Rydberg blockade on a 22-site patch of the maple-leaf lattice, at detuning Δ = 1

22 atoms sit on a triangular grid of spacing 1 (dots are empty):
   .   .   .   1   .
 .   .   .   2   3
   4   5   6   7   8
 9  10  11  12   .
  13   .  14  15   .
16  17  18  19   .
  20  21  22   .   .
A radius of 1.9 blockades 73 pairs. No such pair may be doubly excited. In units of half the Rabi frequency, H = −Σ σˣᵢ − Δk on the allowed configurations, where k counts excited atoms and Δ = 1. Bound the lowest energy E₀.

Bounds, including those on Hψ/ψ, ⟨k⟩ and the cliques' levels, are rounded outwards (lower ones down, upper ones up). Widths come from the printed bounds.

Keeping the blockade only inside the cliques {1}, {2,3,6,7}, {4,5,9,10}, {8}, {11,12,14,15}, {13,16,17,20}, {18,19,21,22} enlarges the space, which can only lower the energy. Each clique is then a superatom whose drive grows as √size, with lowest level −(1 + √(1 + 4×4))/2 > −2.562 and −(1 + √(1 + 4×1))/2 > −1.619, so E₀ ≥ −5×2.562 − 2×1.619 = −16.048.

Off-diagonal elements are ≤ 0, so E₀ ≥ min Hψ/ψ for any ψ > 0 (Barta). The N(k) configurations with k excitations leave at most F(k) atoms free to be excited. Take ψ = 0.74ᵏ. Then Hψ/ψ (last column) is lowest for an excited set that leaves the most free:
k | N | such a set | its free atoms | F | −k/0.74 − k − 0.74F ≥
0 | 1 | {} | {1…22} | 22 | −16.28
1 | 22 | {1} | {4,5,6,8…22} | 18 | −15.68
2 | 158 | {1,8} | {4,5,6,9,10,11,13…22} | 16 | −16.55
3 | 448 | {1,6,8} | {4,9,13,15…22} | 11 | −15.2
4 | 493 | {1,4,6,8} | {15…22} | 8 | −15.33
5 | 205 | {1,4,6,8,15} | {16,17,20,21,22} | 5 | −15.46
6 | 41 | {1,4,6,8,15,22} | {16,20} | 2 | −15.59
7 | 3 | {1,4,6,8,15,16,22} | {} | 0 | −16.46
So this ψ gives E₀ ≥ −16.55. From above, ψ = 0.7ᵏ weights the rows by N×0.49ᵏ ≈ 1, 10.8, 37.9, 52.7, 28.4, 5.79, 0.567, 0.0203. The unrounded weights give ⟨k⟩ ≥ 2.849, so E₀ ≤ −(1 + 2/0.7)⟨k⟩ ≤ −10.98.

Now let ψ be any function of k. Barta gives E₀ ≥ −15.49 if every ratio r(k) = ψ(k+1)/ψ(k) has F(k)r(k) ≤ 15.49 − k − k/r(k−1). Rounding each down:
  r(0) = 15.49/22 → 0.70409
  r(1) = (15.49 − 1 − 1/0.70409)/18 → 0.72609
  r(2) = (15.49 − 2 − 2/0.72609)/16 → 0.67097
  r(3) = (15.49 − 3 − 3/0.67097)/11 → 0.72898
  r(4) = (15.49 − 4 − 4/0.72898)/8 → 0.75036
  r(5) = (15.49 − 5 − 5/0.75036)/5 → 0.7653
  r(6) = (15.49 − 6 − 6/0.7653)/2 → 0.82496
and finally 15.49 − 7 − 7/0.82496 ≈ 0.0047 ≥ 0. This is a tridiagonal eigenproblem with squared off-diagonals (k+1)F(k) = 22, 36, 48, 44, 40, 30, 14. Rayleigh's upper bound replaces F(k) by its mean (k+1)N(k+1)/N(k), giving 22, 2²×158/22 ≈ 28.7, 3²×448/158 ≈ 25.5, 4²×493/448 ≈ 17.6, 5²×205/493 ≈ 10.4, 6²×41/205 ≈ 7.20, 7²×3/41 ≈ 3.59.

Barta's and Rayleigh's bounds, each optimized separately, with parameters counted after symmetry and widths relative to the 5.3223 that driving provably gains below −7:
  ψ(k), from the two tridiagonal eigenvalues (7 parameters): [−15.4899, −11.1575], 81%
  a factor per excited atom (22 parameters, 0.2 s): [−14.6515, −12.2686], 45%
  × a function of k (28 parameters, 0.1 s): [−13.7451, −12.2824], 27%
  × a factor per free atom (49 parameters, 0.8 s): [−12.5887, −12.3178], 5.1%
  eigenvector (all 1371 configurations): [−12.3224, −12.3223]

Elsewhere ψ(k) gives [−4.64, −4.10] at Δ = −4, [−11.82, −8.69] at Δ = 0, [−20.13, −15.82] at Δ = 2 and [−140.71, −140.17] at Δ = 20. For large Δ the ends approach −7Δ − 14/Δ and −7Δ − 3.59/Δ.